A sum of squares for spinless fermions on a graph of five sites and seven bonds

The c are fermion operators, and n = c†c. There are N particles. Enclose the lowest eigenvalue E₀ of
  (a) H = 2n₁n₂ + 2n₁n₃ + 2n₂n₃ + 2n₂n₄ + 2n₂n₅ + 2n₃n₄ + 2n₃n₅ − (c†₁c₂ + c†₁c₃ + c†₂c₃ + c†₂c₄ + c†₂c₅ + c†₃c₄ + c†₃c₅ + h.c.); N = 3
  (b) H = 4n₁n₂ + 4n₁n₃ + 3n₂n₃ + 3n₂n₄ + 4n₂n₅ + 3n₃n₄ + 4n₃n₅ − (2c†₁c₂ + 2c†₁c₃ + c†₂c₃ − 2c†₂c₄ + 2c†₂c₅ − 2c†₃c₄ + 2c†₃c₅ + h.c.); N = 3

Bounds are rounded outwards (lower ones down, upper ones up). Unless stated otherwise, percentages come from the rounded numbers as printed.

(a) The aim is to write the energy as a constant plus squares A†A, whose means cannot be negative. H is unchanged by complex conjugation and the site permutations (1 4 5), (1 4) and (2 3). Average the ground state over the group that these generate, and write ≃ between operators that then have equal means. Then H ≃ −12c†₁c₂ − 2c†₂c₃ + 12n₁n₂ + 2n₂n₃. Take
  A₁ = 2 − n₁ + 11n₃ − c†₂c₃ − 4c†₃c₁ − 3c†₃c₂ − 2c†₃c₄ − 2c†₃c₅ − 8c†₄c₂ − 2n₁n₂ + n₃n₄ + n₃n₅
    A₁†A₁ = 4 + 13n₁ + 73n₂ + 166n₃ + 4n₄ + 4n₅ − 38n₁n₃ − 10n₂n₃ − 64n₂n₄ + 23n₃n₄ + 23n₃n₅ − 44n₁n₂n₃ − 2n₁n₃n₄ − 2n₁n₃n₅ + 2n₃n₄n₅ − 4n₁n₂n₃n₄ − 4n₁n₂n₃n₅ + (12c†₁c₂ − 52c†₁c₃ + 8c†₁c₄ + 8c†₁c₅ − 41c†₂c₃ − 10c†₂c₄ + 6c†₂c₅ − 26c†₃c₄ − 26c†₃c₅ + 4c†₄c₅ + 6n₁c†₂c₃ + 8n₁c†₂c₄ + 2n₁c†₃c₄ + 2n₁c†₃c₅ − 24n₂c†₃c₄ − 12n₃c†₁c₂ − 8n₃c†₁c₄ − 8n₃c†₁c₅ − 102n₃c†₂c₄ − 6n₃c†₂c₅ − 4n₃c†₄c₅ − 4n₄c†₁c₃ − 3n₄c†₂c₃ − 2n₄c†₃c₅ − 4n₅c†₁c₃ − 3n₅c†₂c₃ − 2n₅c†₃c₄ − 32c†₁c†₄c₃c₂ + 16c†₂c†₃c₅c₄ + 4n₁n₂c†₃c₄ + 4n₁n₂c†₃c₅ − 8n₃n₅c†₂c₄ + h.c.) ≃ 4 + 21n₁ + 239n₂ − 192c†₁c₂ + 40c†₁c₄ − 82c†₂c₃ − 56n₁n₂ − 10n₂n₃ − 288n₂c†₁c₃ − 40n₂c†₁c₄ − 44n₁n₂n₃ − 2n₁n₂n₄ − 8n₁n₂n₃n₄
  A₂ = 23c†₁c†₃ + 6c†₂c†₃ − c†₃c†₅ (a Q condition, as squares of pairs c†c† are called)
    A₂†A₂ = 566 − 529n₁ − 36n₂ − 566n₃ − n₅ + 529n₁n₃ + 36n₂n₃ + n₃n₅ − (138c†₁c₂ + 23c†₁c₅ + 6c†₂c₅ − 138n₃c†₁c₂ − 23n₃c†₁c₅ − 6n₃c†₂c₅ + h.c.) ≃ 566 − 530n₁ − 602n₂ − 288c†₁c₂ − 46c†₁c₄ + 530n₁n₂ + 36n₂n₃ + 288n₂c†₁c₃ + 46n₂c†₁c₄
  (Σn − 3) ≃ −3 + 3n₁ + 2n₂, whose mean is 0
Let W = A₁†A₁ + A₂†A₂ + 180(Σn − 3), and compare it with the energy term by term:
operator | coefficient in W | in 40H
c†₁c₂ | −192 − 288 = −480 | −480
c†₂c₃ | −82 | −80
n₁n₂ | −56 + 530 = 474 | 480
n₂n₃ | −10 + 36 = 26 | 80
n₁ | 21 − 530 + 180·3 = 31 | 0
n₂ | 239 − 602 + 180·2 = −3 | 0
n₁n₂n₄ | −2 | 0
n₂c†₁c₃ | −288 + 288 = 0 | 0
n₁n₂n₃ | −44 | 0
c†₁c₄ | 40 − 46 = −6 | 0
n₂c†₁c₄ | −40 + 46 = 6 | 0
n₁n₂n₃n₄ | −8 | 0
1 | 4 + 566 + 180·(−3) = 30 | 0
So 40H ≃ W − 30 − 31n₁ + 3n₂ + 6c†₁c₄ + 2c†₂c₃ + 6n₁n₂ + 54n₂n₃ − 6n₂c†₁c₄ + 44n₁n₂n₃ + 2n₁n₂n₄ + 8n₁n₂n₃n₄. As ⟨W⟩ ≥ 0 and products of n's have means in [0, 1] and the other terms in [−½, ½], E₀ ≥ (−30 − 31 − 3 − 1 − 3)/40 = −17/10 = −1.7.

For an upper bound, take the state (unnormalized; a ket lists its sites' occupations, and its own creation operators stand in the order of those sites):
  |11010⟩ − |11001⟩ + |10110⟩ − |10101⟩ − 4|10011⟩ − |01011⟩ − |00111⟩ on sites 1, 2, 3, 4 and 5, with ⟨c†₁c₂⟩ = ⟨c†₁c₃⟩ = ⟨c†₂c₄⟩ = ⟨c†₂c₅⟩ = ⟨c†₃c₄⟩ = ⟨c†₃c₅⟩ = 2/11, ⟨c†₂c₃⟩ = 3/22, ⟨n₁n₂⟩ = ⟨n₁n₃⟩ = ⟨n₂n₄⟩ = ⟨n₂n₅⟩ = ⟨n₃n₄⟩ = ⟨n₃n₅⟩ = 1/11, ⟨n₂n₃⟩ = 0
This gives −12·(2/11) − 2·(3/22) = −27/11 from the hopping and 12·(1/11) = 12/11 from the interaction. So ⟨H⟩ = −15/11 ≤ −1.3636.

Hence −1.7 ≤ E₀ ≤ −1.3636, a gap of 14% of the energy that the trial state gains by hopping (2.455). Numerically (uncertified) E₀ ≈ −1.3723, so the lower bound has 97% of the slack. Of the unrounded lower bound's slack in the ground state, in shares rounded to add up, the squares in turn hold 19%, 2%, and the leftover terms 79%.

(b) H is unchanged by complex conjugation and the site permutations (1 5) and (2 3). Average the ground state over the group that these generate, and write ≃ between operators that then have equal means. Then H ≃ −16c†₁c₂ − 2c†₂c₃ + 8c†₂c₄ + 16n₁n₂ + 3n₂n₃ + 6n₂n₄. Take
  A₁ = c†₁ + 3c†₃ + 18c†₅ − n₂c†₁ − 3n₂c†₃ − 18n₂c†₅
    A₁†A₁ = 334 − n₁ − 334n₂ − 9n₃ − 324n₅ + n₁n₂ + 9n₂n₃ + 324n₂n₅ − (3c†₁c₃ + 18c†₁c₅ + 54c†₃c₅ − 3n₂c†₁c₃ − 18n₂c†₁c₅ − 54n₂c†₃c₅ + h.c.) ≃ 334 − 325n₁ − 343n₂ − 114c†₁c₂ − 36c†₁c₅ + 325n₁n₂ + 9n₂n₃ + 114n₂c†₁c₃ + 36n₂c†₁c₅
  A₂ = 2c†₁ + 6c†₂ + 4c†₃ − 13c†₄ + 11n₂c†₄ − 6n₅c†₂ − n₅c†₃
    A₂†A₂ = 225 − 4n₁ − 201n₂ − 16n₃ − 169n₄ − 43n₅ + 165n₂n₄ + 36n₂n₅ + 7n₃n₅ − (12c†₁c₂ + 8c†₁c₃ − 26c†₁c₄ + 24c†₂c₃ − 12c†₂c₄ − 52c†₃c₄ + 22n₂c†₁c₄ + 44n₂c†₃c₄ − 12n₅c†₁c₂ − 2n₅c†₁c₃ − 24n₅c†₂c₃ + 12n₅c†₂c₄ + 13n₅c†₃c₄ − 11n₂n₅c†₃c₄ + h.c.) ≃ 225 − 47n₁ − 217n₂ − 169n₄ − 40c†₁c₂ + 52c†₁c₄ − 48c†₂c₃ + 128c†₂c₄ + 43n₁n₂ + 165n₂n₄ + 48n₁c†₂c₃ − 50n₁c†₂c₄ + 28n₁c†₂c₅ − 44n₂c†₁c₄ − 88n₂c†₃c₄ + 22n₁n₂c†₃c₄
  A₃ = c†₃c₁ + 2c†₃c₂ − 2c†₃c₄ + c†₄c₂ + 3c†₅c₂ − 6n₃n₅
    A₃†A₃ = n₁ + 14n₂ + 4n₄ − n₁n₃ − 4n₂n₃ − n₂n₄ − 9n₂n₅ − 4n₃n₄ + 36n₃n₅ + (2c†₁c₂ − 2c†₁c₄ − 4c†₂c₄ − 2n₂c†₃c₄ − 6n₂c†₃c₅ − 3n₂c†₄c₅ − 2n₃c†₁c₂ + 2n₃c†₁c₄ + 4n₃c†₂c₄ − 18n₃c†₂c₅ − 6n₅c†₁c₃ − 12n₅c†₂c₃ + 12n₅c†₃c₄ − c†₁c†₄c₃c₂ − 3c†₁c†₅c₃c₂ + 6c†₂c†₃c₅c₄ − 6n₃n₅c†₂c₄ + h.c.) ≃ n₁ + 14n₂ + 4n₄ + 4c†₁c₂ − 4c†₁c₄ − 8c†₂c₄ + 26n₁n₂ − 4n₂n₃ − 5n₂n₄ − 24n₁c†₂c₃ + 24n₁c†₂c₄ − 12n₁c†₂c₅ − 52n₂c†₁c₃ − 2n₂c†₁c₄ + 4n₂c†₃c₄ − 12n₁n₂c†₃c₄
  A₄ = 10n₂ − 3c†₂c₁ + 2c†₂c₄ − 3c†₂c₅ + 2c†₄c₃ (a G condition, as squares of one-body operators are called)
    A₄†A₄ = 9n₁ + 100n₂ + 4n₃ + 4n₄ + 9n₅ − 9n₁n₂ − 4n₂n₄ − 9n₂n₅ − 4n₃n₄ − (30c†₁c₂ + 6c†₁c₄ − 9c†₁c₅ − 20c†₂c₄ + 30c†₂c₅ + 6c†₄c₅ − 6n₂c†₁c₄ + 9n₂c†₁c₅ − 20n₂c†₃c₄ − 6n₂c†₄c₅ + 6c†₁c†₄c₃c₂ − 6c†₂c†₃c₅c₄ + h.c.) ≃ 18n₁ + 104n₂ + 4n₄ − 120c†₁c₂ − 24c†₁c₄ + 18c†₁c₅ + 40c†₂c₄ − 18n₁n₂ − 8n₂n₄ + 24n₂c†₁c₄ − 18n₂c†₁c₅ + 40n₂c†₃c₄
  (Σn − 3) ≃ −3 + 2n₁ + 2n₂ + n₄, whose mean is 0
Let W = A₁†A₁ + A₂†A₂ + 2A₃†A₃ + 2A₄†A₄ + 162(Σn − 3):
operator | in W | in 24H
c†₁c₂ | −114 − 40 + 2·4 + 2·(−120) = −386 | −384
c†₂c₃ | −48 | −48
c†₂c₄ | 128 + 2·(−8) + 2·40 = 192 | 192
n₁n₂ | 325 + 43 + 2·26 + 2·(−18) = 384 | 384
n₂n₃ | 9 + 2·(−4) = 1 | 72
n₂n₄ | 165 + 2·(−5) + 2·(−8) = 139 | 144
n₁ | −325 − 47 + 2 + 2·18 + 162·2 = −10 | 0
n₂ | −343 − 217 + 2·14 + 2·104 + 162·2 = 0 | 0
n₂c†₁c₃ | 114 + 2·(−52) = 10 | 0
c†₁c₅ | −36 + 2·18 = 0 | 0
n₂c†₁c₅ | 36 + 2·(−18) = 0 | 0
c†₁c₄ | 52 + 2·(−4) + 2·(−24) = −4 | 0
n₂c†₁c₄ | −44 + 2·(−2) + 2·24 = 0 | 0
n₁c†₂c₅ | 28 + 2·(−12) = 4 | 0
n₂c†₃c₄ | −88 + 2·4 + 2·40 = 0 | 0
n₁c†₂c₃ | 48 + 2·(−24) = 0 | 0
n₄ | −169 + 2·4 + 2·4 + 162 = 9 | 0
n₁c†₂c₄ | −50 + 2·24 = −2 | 0
n₁n₂c†₃c₄ | 22 + 2·(−12) = −2 | 0
1 | 334 + 225 + 162·(−3) = 73 | 0
So 24H ≃ W − 73 + 10n₁ − 9n₄ + 2c†₁c₂ + 4c†₁c₄ + 71n₂n₃ + 5n₂n₄ + 2n₁c†₂c₄ − 4n₁c†₂c₅ − 10n₂c†₁c₃ + 2n₁n₂c†₃c₄. Thus E₀ ≥ (−73 − 9 − 1 − 2 − 1 − 2 − 5 − 1)/24 = −47/12 ≥ −3.9167.

For an upper bound, take the state:
  |11010⟩ + |11001⟩ + |10110⟩ + |10101⟩ − 5|10011⟩ − |01011⟩ − |00111⟩ on sites 1, 2, 3, 4 and 5, with ⟨c†₁c₂⟩ = ⟨c†₁c₃⟩ = ⟨c†₂c₅⟩ = ⟨c†₃c₅⟩ = 5/31, ⟨c†₂c₃⟩ = 3/31, ⟨c†₂c₄⟩ = ⟨c†₃c₄⟩ = −5/31, ⟨n₁n₂⟩ = ⟨n₁n₃⟩ = ⟨n₂n₄⟩ = ⟨n₂n₅⟩ = ⟨n₃n₄⟩ = ⟨n₃n₅⟩ = 2/31, ⟨n₂n₃⟩ = 0
This gives −16·(5/31) − 2·(3/31) + 8·(−5/31) = −126/31 from the hopping and 22·(2/31) = 44/31 from the interaction. So ⟨H⟩ = −82/31 ≤ −2.6451.

Hence −3.9167 ≤ E₀ ≤ −2.6451, a gap of 31% of the energy that the trial state gains by hopping (4.065). Numerically E₀ ≈ −2.6721, so the lower bound has 98% of the slack. The squares hold 5%, 5%, 11%, 6%, and the leftover terms 73%.